Rydberg blockade on a king's graph with vacancies (41 atoms), at detuning Δ = 0.5

41 atoms sit on a square grid of spacing 1 (dots are empty):
  1  2  3  4  5  .  .
  6  7  8  9 10 11 12
 13 14 15  . 16 17 18
 19 20 21 22 23 24 25
  . 26  . 27  . 28 29
 30 31 32 33 34 35 36
 37 38  . 39 40  . 41
A radius of 1.6 blockades 110 pairs. No such pair may be doubly excited. In units of half the Rabi frequency, H = −Σ σˣᵢ − Δk on the allowed configurations, where k counts excited atoms and Δ = 0.5. Bound the lowest energy E₀.

Bounds, including those on Hψ/ψ, ⟨k⟩ and the cliques' levels, are rounded outwards (lower ones down, upper ones up). Widths come from the printed bounds.

Keeping the blockade only inside the cliques {1,2,6,7}, {3,4,8,9}, {5}, {10,11,16,17}, {12,18}, {13,14,19,20}, {15,21,22}, {23,27}, {24,25,28,29}, {26,32}, {30,31,37,38}, {33,34,39,40}, {35,36,41} enlarges the space, which can only lower the energy. Each clique is then a superatom whose drive grows as √size, with lowest level −(0.5 + √(0.25 + 4×4))/2 > −2.266, −(0.5 + √(0.25 + 4×3))/2 = −2, −(0.5 + √(0.25 + 4×2))/2 > −1.687 and −(0.5 + √(0.25 + 4×1))/2 > −1.281, so E₀ ≥ −7×2.266 − 2×2 − 3×1.687 − 1.281 = −26.204. Keeping it inside the larger parts {1…20} and {21…41}, with 1513 and 2986 states, certified diagonalization gives E₀ ≥ −10.684 − 11.411 = −22.095.

Off-diagonal elements are ≤ 0, so E₀ ≥ min Hψ/ψ for any ψ > 0 (Barta). The N(k) configurations with k excitations leave at most F(k) atoms free to be excited. Take ψ = 0.65ᵏ. Then Hψ/ψ (last column) is lowest for an excited set that leaves the most free:
k | N | F | −k/0.65 − 0.5k − 0.65F ≥
0 | 1 | 41 | −26.65
1 | 41 | 38 | −26.74
2 | 710 | 34 | −26.18
3 | 6809 | 30 | −25.62
4 | 39,890 | 27 | −25.71
5 | 148,724 | 24 | −25.8
6 | 357,048 | 20 | −25.24
7 | 547,103 | 17 | −25.32
8 | 520,714 | 14 | −25.41
9 | 294,357 | 11 | −25.5
10 | 93,376 | 8 | −25.59
11 | 15,628 | 6 | −26.33
12 | 1195 | 3 | −26.42
13 | 26 | 0 | −26.5
So this ψ gives E₀ ≥ −26.74. From above, ψ = 0.55ᵏ weights the rows by N×0.3025ᵏ, mostly k = 2 (4.6%), k = 3 (13.3%), k = 4 (23.5%), k = 5 (26.5%), k = 6 (19.2%), k = 7 (8.9%) and k = 8 (2.6%). The unrounded weights give ⟨k⟩ ≥ 4.792, so E₀ ≤ −(0.5 + 2/0.55)⟨k⟩ ≤ −19.82.

Now let ψ be any function of k. Barta gives E₀ ≥ −25.47 if every ratio r(k) = ψ(k+1)/ψ(k) has F(k)r(k) ≤ 25.47 − 0.5k − k/r(k−1). Rounding each down:
  r(0) = 25.47/41 → 0.6212
  r(1) = (25.47 − 0.5 − 1/0.6212)/38 → 0.6147
  r(2) = (25.47 − 1 − 2/0.6147)/34 → 0.624
  r(3) = (25.47 − 1.5 − 3/0.624)/30 → 0.6387
  r(4) = (25.47 − 2 − 4/0.6387)/27 → 0.6373
  r(5) = (25.47 − 2.5 − 5/0.6373)/24 → 0.6301
  r(6) = (25.47 − 3 − 6/0.6301)/20 → 0.6473
  r(7) = (25.47 − 3.5 − 7/0.6473)/17 → 0.6562
  r(8) = (25.47 − 4 − 8/0.6562)/14 → 0.6627
  r(9) = (25.47 − 4.5 − 9/0.6627)/11 → 0.6717
  r(10) = (25.47 − 5 − 10/0.6717)/8 → 0.6978
  r(11) = (25.47 − 5.5 − 11/0.6978)/6 → 0.701
  r(12) = (25.47 − 6 − 12/0.701)/3 → 0.7838
and finally 25.47 − 6.5 − 13/0.7838 ≈ 2.4 ≥ 0. This is a tridiagonal eigenproblem with squared off-diagonals (k+1)F(k) = 41, 76, 102, 120, 135, 144, 140, 136, 126, 110, 88, 72, 39. Rayleigh's upper bound replaces F(k) by its mean (k+1)N(k+1)/N(k), giving 41, 69.3, 86.3, 93.7, 93.2, 86.4, 75.1, 60.9, 45.8, 31.7, 20.3, 11.0, 3.68.

Barta's and Rayleigh's bounds, each optimized separately, with parameters counted after symmetry and widths relative to the 13.36 that driving provably gains below −6.5:
  ψ(k), from the two tridiagonal eigenvalues (13 parameters): [−25.47, −19.86], 42%
The larger parts do better from below, and narrow that to [−22.095, −19.86], 17%.

Elsewhere ψ(k) gives [−8.68, −7.92] at Δ = −4, [−22.15, −17.57] at Δ = 0, [−38.34, −29.71] at Δ = 2 and [−261.94, −260.18] at Δ = 20. For large Δ the ends approach −13Δ − 39/Δ and −13Δ − 3.68/Δ.